TM gap above band 8 of a rectangular photonic crystal of round rods, with plane group p2mg

Light in the plane of an infinite crystal obeys −∇²E = (2πν)² εE, for the field perpendicular to the plane, where ν is 1 over the vacuum wavelength. The cell is spanned by perpendicular vectors of lengths 1 and 1.25. With centres in fractional coordinates, ε = 16 in discs of radius 0.18 centred at (0, 0) and (1/2, 0); ε = 16 in discs of radius 0.09 centred at (1/4, 0.4) and (3/4, 0.6); and ε = 2 elsewhere. Bound max ν₈(k) and min ν₉(k) over the Brillouin zone.

Bounds, including that on |k|, are rounded outwards (lower ones down, upper ones up). So are the percentages that bound gap/midgap, which come from the printed bounds on ν.

Wave vectors are listed in the reciprocal basis, so exp(2πi G·r) is periodic for integers G = (h, j), and |G|² = h² + 0.64j². The discs fill f = 2×π×0.18²/1.25 ≈ 0.16286 and 2×π×0.09²/1.25 ≈ 0.04072 of the cell. So ε has mean 4.850 and Fourier coefficients 14 × Σ f F S, where F = 2J₁(x)/x at x = 2π|G| × radius, and S is the mean of exp(−2πi G·r) over the centres. These are the first few, with each entry calculated from unrounded values:

G | G² | x | F | S | coefficient
(0, 1) | 0.64 | 0.90, 0.45 | 0.901, 0.975 | 1, −0.809 | 1.605
(1, 0) | 1 | 1.13, 0.57 | 0.848, 0.961 | 0, 0 | 0
(1, 1) | 1.64 | 1.45, 0.72 | 0.760, 0.936 | 0, −0.588 | −0.314
(0, 2) | 2.56 | 1.81, 0.90 | 0.643, 0.901 | 1, 0.309 | 1.625
(1, 2) | 3.56 | 2.13, 1.07 | 0.529, 0.864 | 0, 0.951 | 0.469
(2, 0) | 4 | 2.26, 1.13 | 0.483, 0.848 | 1, −1 | 0.618
(2, 1) | 4.64 | 2.44, 1.22 | 0.421, 0.826 | 1, 0.809 | 1.340

Write [g] for a function's matrix in the kept plane waves. Ritz's method, with [ε], gives upper bounds. By Cauchy–Schwarz, multiplication by a positive g is at least the operator that is [1/g]⁻¹ on those waves and 0 on the rest. Apply that to g = c − ε, with a constant c > 16. The omitted waves then decouple and see ε = c. So replacing [ε] by c − [1/g]⁻¹ gives lower bounds, so long as each omitted wave has |k + G|² ≥ cν².

Symmetry and time reversal leave 1/4 of the zone, a quadrilateral with corners Γ = (0, 0), Y = (0, 1/2), X = (1/2, 0) and S = (1/2, 1/2). There |k| ≤ 0.641, so c = (least omitted |G| − 0.641)²/0.74², rounded down, serves up to ν = 0.74. Where a coarse search puts the edges:

waves | next G² | c | ν₈ at Y | ν₉ at (1/4, 1/2) | time
15 | 4 | 3.37 | ≤ 0.698, no lower bound | ≤ 0.780, no lower bound | 3 ms
47 | 11.56 | 13.9 | ≤ 0.636, no lower bound | ≤ 0.667, no lower bound | 4 ms
133 | 35.24 | 51.2 | [0.6142, 0.6214] | [0.6530, 0.6578] | 27 ms
353 | 89.96 | 142 | [0.6187, 0.6199] | [0.65604, 0.65686] | 0.2 s

With 353 waves, the symmetry points and corners have:

k | vacuum ν² | ν₈ | ν₉
Γ | 0, 16/25 (×2), 1 (×2), 41/25 (×4) | [0.618, 0.620] | [0.689, 0.691]
Y | 4/25 (×2), 29/25 (×4), 36/25 (×2), 61/25 (×4) | [0.618, 0.620] | [0.658, 0.660]
X | 1/4 (×2), 0.89 (×4), 9/4 (×2), 2.81 (×4) | [0.543, 0.545] | [0.689, 0.691]
S | 0.41 (×4), 1.69 (×4), 2.41 (×4) | [0.541, 0.544] | [0.671, 0.673]

The quadratic form is convex in k. So on a triangle, the top Ritz value in the centre's eight lowest states is greatest at a corner, and bounds ν₈ from above. Five triangles give ν₈ ≤ 0.6386, as the worst cell keeps the better bound that the same test gave on a larger cell, from which it was cut:

corners | its ν there | bound kept from a larger cell
Γ, Y, (1/4, 1/4) | 0.6263, 0.6258, 0.6057 | –
Γ, (1/4, 0), (1/4, 1/4) | 0.6321, 0.5977, 0.5984 | –
(1/4, 0), X, (1/4, 1/4) | 0.5969, 0.5489, 0.5976 | –
(1/4, 1/4), Y, S | 0.5963, 0.6420, 0.5554 | 0.6386 on Γ, Y, S
(1/4, 1/4), X, S | 0.5987, 0.5507, 0.5561 | –

For ν₉, take the lower-bound form, replace it by its tangent in k at the centre, and add a large penalty, of rank eight, on its own eight lowest states there. The least eigenvalue is then at most ν₉², and concave in k, so it's least at a corner. Five triangles give ν₉ ≥ 0.6320:

corners | its ν there
Γ, (0, 1/4), (1/4, 1/4) | 0.6798, 0.6738, 0.6584
Γ, X, (1/4, 1/4) | 0.6624, 0.6615, 0.6660
(0, 1/4), Y, (1/4, 1/4) | 0.6725, 0.6424, 0.6583
(1/4, 1/4), Y, S | 0.6611, 0.6320, 0.6411
(1/4, 1/4), X, S | 0.6638, 0.6677, 0.6413

Now bisect the worst cell repeatedly, each half keeping its parent's bound if that is better.

triangles | max ν₈ ≤ | min ν₉ ≥ | gap/midgap ≥ | time
2 + 2 | 0.6528 | 0.6084 | not proved | 0.2 s
5 + 5 | 0.6386 | 0.6320 | not proved | 0.4 s
20 + 20 | 0.6220 | 0.6537 | 4.9% | 1.9 s
80 + 80 | 0.6201 | 0.6560 | 5.6% | 9.3 s
240 + 80 | 0.6199 | 0.6560 | 5.6% | 13 s

So 0.6199 < ν < 0.6560 has no TM mode. Conversely ν₈ ≥ 0.6187 at Γ and ν₉ ≤ 0.65686 at (1/4, 1/2), which encloses both edges and limits the ratio to 6.0%. Before rounding, the cutoff's uncertainty in those two levels makes up nearly all of the enclosures' combined width. Those two Ritz states hold 97% and 38% of their electric energy where ε = 16.

TE modes fill this gap: band 6 runs from below 0.548 at X to above 0.667 at Γ.

With 147 waves and other sizes:

radius | max ν₈ | min ν₉
0.165, 0.075 | [0.641, 0.655] | [0.669, 0.674]
0.175, 0.085 | [0.620, 0.632] | [0.657, 0.665]
0.185, 0.095 | [0.603, 0.612] | [0.642, 0.651]
0.195, 0.105 | [0.588, 0.596] | [0.624, 0.634]

Raising ε anywhere lowers every frequency, so 0.632 < ν < 0.642 stays free of TM modes even if each radius errs independently by up to 0.005.